IMS localization for a quartic double well

(a) A particle on the line has H = −d²/dx² + V with V = x⁴/2 − 9x²/4 + 2x (ħ²/2m = 1). E₀ is its lowest energy. Bound E₀ from below by treating each well separately.
(b) As in (a), with V = x⁴/2 − 4x² + 2x.

Bounds are rounded outwards (lower ones down, upper ones up), and the cost α′² is rounded up. Gaps and percentages come from the rounded numbers as printed.

(a) Let J₊ = sin α and J₋ = cos α, where α rises linearly from 0 to π/2 across |x| < L. Then H = ΣJ(H − α′²)J. On each piece, −d²/dx² ≥ W′ − W² can use its own W; put U = V + W′ − W². With L = 1, the cost inside is α′² = π²/16 < 5/8.

Left piece. W = 3/2 − 2x²/3 gives U = x⁴/18 − x²/4 + 2x/3 − 9/4. For x = −1 − t with t ≥ 0, U = t⁴/18 + 2t³/9 + t²/12 − 17t/18 − 28/9, and
  U + 37/10 = t⁴/18 + 2t³/9 + t²/12 − 17t/18 + 53/90 = (t − 1)²(t²/18 + t/3 + 5/36) + (5/9)(t − 9/10)² ≥ 0
For |x| ≤ 1,
  U + 28/9 = x⁴/18 − x²/4 + 2x/3 + 31/36 = (x + 1)[(1 − x)[(1/18)(x + 1)(1 − x) + 5/36] + 2/3] ≥ 0
The piece's bound is min(−37/10, −28/9 − 5/8) = −269/72.

Right piece. W = −x²/2 + x + 1 gives U = x⁴/4 + x³ − 9x²/4 − x. For x = 1 + t with t ≥ 0, U = t⁴/4 + 2t³ + 9t²/4 − 3t/2 − 2, and
  U + 9/4 = t⁴/4 + 2t³ + 9t²/4 − 3t/2 + 1/4 = (9/4)(t − 1/3)² + t⁴/4 + 2t³ ≥ 0
For |x| ≤ 1,
  U + 2 = x⁴/4 + x³ − 9x²/4 − x + 2 = (x + 1)(1 − x)[(1 − x)(x/4 + 5/4) + 3/4] ≥ 0
The piece's bound is min(−9/4, −2 − 5/8) = −21/8. Hence E₀ ≥ −269/72 > −3.74.

Upper bound. The mean energy of any trial state is at least E₀. Take ψ = φ = e^(−5(x + 3/2)²/4), so that ψ′/φ = −5x/2 − 15/4. Averaging over the normalized φ², x is Gaussian with mean −3/2 and variance 1/5, so ⟨x⟩ = −3/2, ⟨x²⟩ = 49/20 and ⟨x⁴⟩ = 3153/400. Then
  kinetic = ⟨25x²/4 + 75x/4 + 225/16⟩ = 245/16 − 225/8 + 225/16 = 5/4
  potential = ⟨x⁴/2 − 9x²/4 + 2x⟩ = 3153/800 − 441/80 − 3 = −3657/800
and E₀ ≤ 5/4 − 3657/800 = −2657/800 < −3.32.

So −3.74 ≤ E₀ ≤ −3.32, a gap of 18% of the zero-point energy (2.35). Numerically (uncertified) E₀ ≈ −3.380. On the same scale the lower bound misses it by 15%, and the upper by 2.6%. One quadratic W for the whole line would reach about −3.38 (uncertified), so localizing gains nothing here.

(b) With L = 1, the cost inside is α′² = π²/16 < 5/8.

Left piece. W = −7x²/10 − x/16 + 11/4 gives U = x⁴/100 − 7x³/80 − 197x²/1280 + 151x/160 − 61/8. For x = −1 − t with t ≥ 0, U = t⁴/100 + 51t³/400 + 1079t²/6400 − 3037t/3200 − 55201/6400, and
  U + 929/100 = (t − 1)²(t²/100 + 59t/400 + 2449/56000) + (91809/224000)(t − 373/303)² ≥ 0
For |x| ≤ 1,
  U + 216/25 = (x + 1)[(1 − x)[(x + 1)(39/400 − x/100) + 297/6400] + 137/160] + 19/1280 ≥ 0
The piece's bound is min(−929/100, −216/25 − 5/8) = −929/100.

Right piece. W = 0 gives U = x⁴/2 − 4x² + 2x. For x = 1 + t with t ≥ 0, U = t⁴/2 + 2t³ − t² − 4t − 3/2, and
  U + 5 = t⁴/2 + 2t³ − t² − 4t + 7/2 = (t − 1)²(t²/2 + 3t + 7/2) + t² ≥ 0
For |x| ≤ 1,
  U + 11/2 = x⁴/2 − 4x² + 2x + 11/2 = (x + 1)[(1 − x)[(1/2)(x + 1)(1 − x) + 3] + 2] ≥ 0
The piece's bound is min(−5, −11/2 − 5/8) = −49/8. Hence E₀ ≥ −929/100 = −9.29.

Upper bound. Take ψ = φ = e^(−3(x + 2)²/2), so that ψ′/φ = −3x − 6. Averaging over the normalized φ², x is Gaussian with mean −2 and variance 1/6, so ⟨x⟩ = −2, ⟨x²⟩ = 25/6 and ⟨x⁴⟩ = 241/12. Then
  kinetic = ⟨9x² + 36x + 36⟩ = 75/2 − 72 + 36 = 3/2
  potential = ⟨x⁴/2 − 4x² + 2x⟩ = 241/24 − 50/3 − 4 = −85/8
and E₀ ≤ 3/2 − 85/8 = −73/8 = −9.125.

So −9.290 ≤ E₀ ≤ −9.125, a gap of 5.6% of the zero-point energy (2.96). Numerically (uncertified) E₀ ≈ −9.1558. On the same scale the lower bound misses it by 4.5%, and the upper by 1.0%. One quadratic W for the whole line would reach about −9.156 (uncertified), so localizing gains nothing here.